BC¹⁰⁺ at a bond length of 0.5, 5fδ state: a lower bound for an excited state, by cutting at its nodes

An electron moves around two fixed nuclei on the z axis: A, of charge 6, at z = −0.25, and B, of charge 5, at z = 0.25. Its distances are a from A and b from B. In atomic units, without the constant Coulomb energy between A and B,
  H = −∇²/2 + V, with V = −6/a − 5/b.
Use the prolate spheroidal coordinates λ = 2(a + b) and μ = 2(a − b), and let p = λ² − μ², so that λ ≥ 1, −1 ≤ μ ≤ 1 and V = 4μ/p − 44λ/p. The eigenfunctions with angular momentum 2 about the axis can be taken to be (x + iy)² times a function of λ times a function of μ. E is the energy of the one with one node in λ and one node in μ, named here by its united-atom limit. Numerically, E ≈ −2.41738 (computed). The task is to prove E ≥ −2.419 without a basis set.

With the factor (x + iy)² taken out, 0.125p(H + 2.419) acts as the sum of
  L = −(λ² − 1)∂²/∂λ² − 6λ∂/∂λ + 0.302375λ² − 5.5λ and
  M = −(1 − μ²)∂²/∂μ² + 6μ∂/∂μ + 0.5μ − 0.302375μ².
Let F be L's eigenvalue with one node, and G be M's with one node. If −2.419 is replaced by a higher energy, F + G falls, because p > 0, and it vanishes at E. So the claim is that F + G ≥ 0. Numerically F ≈ −5.8870 and G ≈ 5.8991, so the two lower bounds can afford to lose 0.0121 between them.

To bound an eigenvalue with n nodes, cut the range at any n points. Vanishing there is n conditions, so by the min–max principle the eigenvalue is at least the lowest of the pieces' own lowest eigenvalues, for functions that vanish at the cuts. Nothing is lost if the cuts are at the true nodes. By Barta's inequality, a piece's lowest eigenvalue is at least the infimum of w = Lφ/φ, or Mφ/φ, for any smooth φ that is positive inside it. Take φ to be exp(−S) times a factor that vanishes at the cuts, with separate coefficients in S on each piece. Each round works on one variable, and first tries moving its cuts, if any are free to move. If there are none, or that wins back too little of the loss, it adds a term instead. The terms to try are drawn at random from a short list, with some constants sized from the computed mean of λ on its outermost piece. They are judged by the total over the pieces, since moving the cuts can share out a gain. Optimized values are only computed. The losses come from the printed numbers, as does the final percentage, which is rounded up.

A hydrogen-like 5f orbital with this energy has its radial node at r ≈ 1.82. At that distance from the axis in the midplane, λ = √(1 + 16r²), so first cut at λ = 7.3.
On 1 ≤ λ ≤ 7.3, with φ = (7.3 − λ) exp(−αλ),
  w = −α²(λ² − 1) + (6α − 5.5)λ + 0.302375λ² − 2α(λ² − 1)/(7.3 − λ) + 6λ/(7.3 − λ).
The best choice is α ≈ 0.338, for which inf w ≈ −6.71.
On λ ≥ 7.3, with φ = (λ − 7.3) exp(−αλ),
  w = −α²(λ² − 1) + (6α − 5.5)λ + 0.302375λ² + 2α(λ² − 1)/(λ − 7.3) − 6λ/(λ − 7.3).
The best choice is α ≈ 0.468, for which inf w ≈ −6.92.

First cut μ at the node of the united atom's spherical harmonic, μ = 0.
On −1 ≤ μ ≤ 0, with φ = −μ exp(−αμ),
  w = 2α(1 − μ²)/μ + 6 − α²(1 − μ²) + (0.5 − 6α)μ − 0.302375μ².
The best choice is α ≈ 0.000, for which inf w ≈ 5.20.
On 0 ≤ μ ≤ 1, with φ = μ exp(−αμ),
  w = 2α(1 − μ²)/μ + 6 − α²(1 − μ²) + (0.5 − 6α)μ − 0.302375μ².
The best choice is α ≈ 0.008, for which inf w ≈ 6.15.

Round 1. The bounds lose 1.0 on F and 0.70 on G, so work on F. An attempt to move the cut gains little. The piece whose bound is furthest below its own computed level is λ ≥ 7.3, where the best S is about 0.47λ, for which w is 0.0, −6.2, −6.0, 11.2 and 111.6 at λ = 8, 10, 15, 26 and 49. Try another term in S:
  term | inf w on each piece
  ln(λ) | −5.944, −6.005
  1/(10 + λ) | −6.042, −6.039
  1/(1 + λ) | −6.032, −6.191
  1/λ | −6.398, −6.249
Keep ln(λ), which has the highest total, so that S = αλ + β ln(λ).

Round 2. The bounds lose 0.12 on F and 0.70 on G, so work on G. The lowest piece is −1 ≤ μ ≤ 0. A piece's level rises as it shrinks, so adjust the cut numerically, towards equal bounds. Rounded, the new cut is at μ = −0.021, and inf w on the pieces is 5.704 and 5.696.

Round 3. The bounds lose 0.12 on F and 0.20 on G, so work on G. An attempt to move the cut gains little. The piece whose bound is furthest below its own computed level is −0.021 ≤ μ ≤ 1, where the best S is about 0.0631μ, for which w is 6.01, 5.97, 5.92, 5.85 and 5.75 at μ = 0, 0.3, 0.5, 0.7 and 0.9. Try another term in S:
  term | inf w on each piece
  ln(2 + μ) | 5.8886, 5.8946
  μ³ | 5.8792, 5.8790
  μ⁶ | 5.8394, 5.8364
  1/(2 + μ) | 5.8833, 5.8914
  1/(2 − μ) | 5.8902, 5.8855
Keep ln(2 + μ), which has the highest total, so that S = αμ + β ln(2 + μ).

Round 4. The bounds lose 0.12 on F and 0.011 on G, so work on F. The lowest piece is λ ≥ 7.3. A piece's level rises as it shrinks, so adjust the cut numerically, towards equal bounds. Rounded, the new cut is at λ = 7.31, and inf w on the pieces is −5.960 and −5.966.

Round 5. The bounds lose 0.079 on F and 0.011 on G, so work on F. An attempt to move the cut gains little. The piece whose bound is furthest below its own computed level is 1 ≤ λ ≤ 7.31, where the best S is about 0.5174λ − 0.803 ln(λ), for which w is −5.779, −5.780, −5.947, −5.877 and −4.397 at λ = 1.3, 2.7, 4.2, 5.5 and 6.8. Try another term in S:
  term | inf w on each piece
  1/(1 + λ) | −5.903, −5.952
  ln(1 + λ) | −5.865, −5.950
  ln(10 + λ) | −5.889, −5.956
  λ² | −5.902, −5.966
  λ³ | −5.915, −5.966
On the unbounded piece, λ² or λ³ would send w to −∞, so neither is ever used there, and the last entry in such a row is just the old bound.
Keep ln(1 + λ), which has the highest total, so that S = αλ + β ln(λ) + γ ln(1 + λ).

Round 6. The bounds lose 0.063 on F and 0.011 on G, so work on F. The lowest piece is λ ≥ 7.31. A piece's level rises as it shrinks, so adjust the cut numerically, towards equal bounds. Rounded, the new cut is at λ = 7.326, and inf w on the pieces is −5.8923 and −5.8926.

Round 7. The bounds lose 0.0056 on F and 0.011 on G, so work on G. The lowest piece is −1 ≤ μ ≤ −0.021. A piece's level rises as it shrinks, so adjust the cut numerically, towards equal bounds. Rounded, the new cut is at μ = −0.0212, and inf w on the pieces is 5.8915 and 5.8921.

Round 8. The bounds lose 0.0056 on F and 0.0076 on G, so work on G. An attempt to move the cut gains little. The piece whose bound is furthest below its own computed level is −1 ≤ μ ≤ −0.0212, where the best S is about 0.018146μ + 0.09 ln(2 + μ), for which w is 5.9765, 5.8939, 5.8951, 5.9100 and 5.9254 at μ = −1, −0.7, −0.5, −0.3 and −0.1. Try another term in S:
  term | inf w on each piece
  μ⁴ | 5.9000, 5.8971
  μ² | 5.9004, 5.8978
  1/(2 − μ) | 5.8997, 5.8971
Keep μ², which has the highest total, so that S = αμ + β ln(2 + μ) + γμ².

The bounds are now about −5.8926 and 5.8978, whose sum is safely positive. So it is enough to prove F ≥ −5.895 and G ≥ 5.895. On each piece, try subsets of the terms, and keep the fewest that leave room for rounding. Round their coefficients one at a time, optimizing the rest again. With these rounded coefficients, each piece's inequality is one for a polynomial on an interval, and is proved by Bernstein subdivision:
  1 ≤ λ ≤ 7.326: φ = (7.326 − λ) exp(−S) with S = 0.554λ − 0.598 ln(λ) − 0.46 ln(1 + λ) gives w ≥ −5.895
  λ ≥ 7.326: φ = (λ − 7.326) exp(−S) with S = 0.5498λ − 0.742 ln(λ) − 0.26 ln(1 + λ) gives w ≥ −5.895
  −1 ≤ μ ≤ −0.0212: φ = (−0.0212 − μ) exp(−S) with S = 0.062μ − 0.017μ² gives w ≥ 5.895
  −0.0212 ≤ μ ≤ 1: φ = (0.0212 + μ) exp(−S) with S = 0.063μ − 0.017μ² gives w ≥ 5.895
Hence F + G ≥ 0, and E ≥ −2.419, which is within 0.068% of the computed E.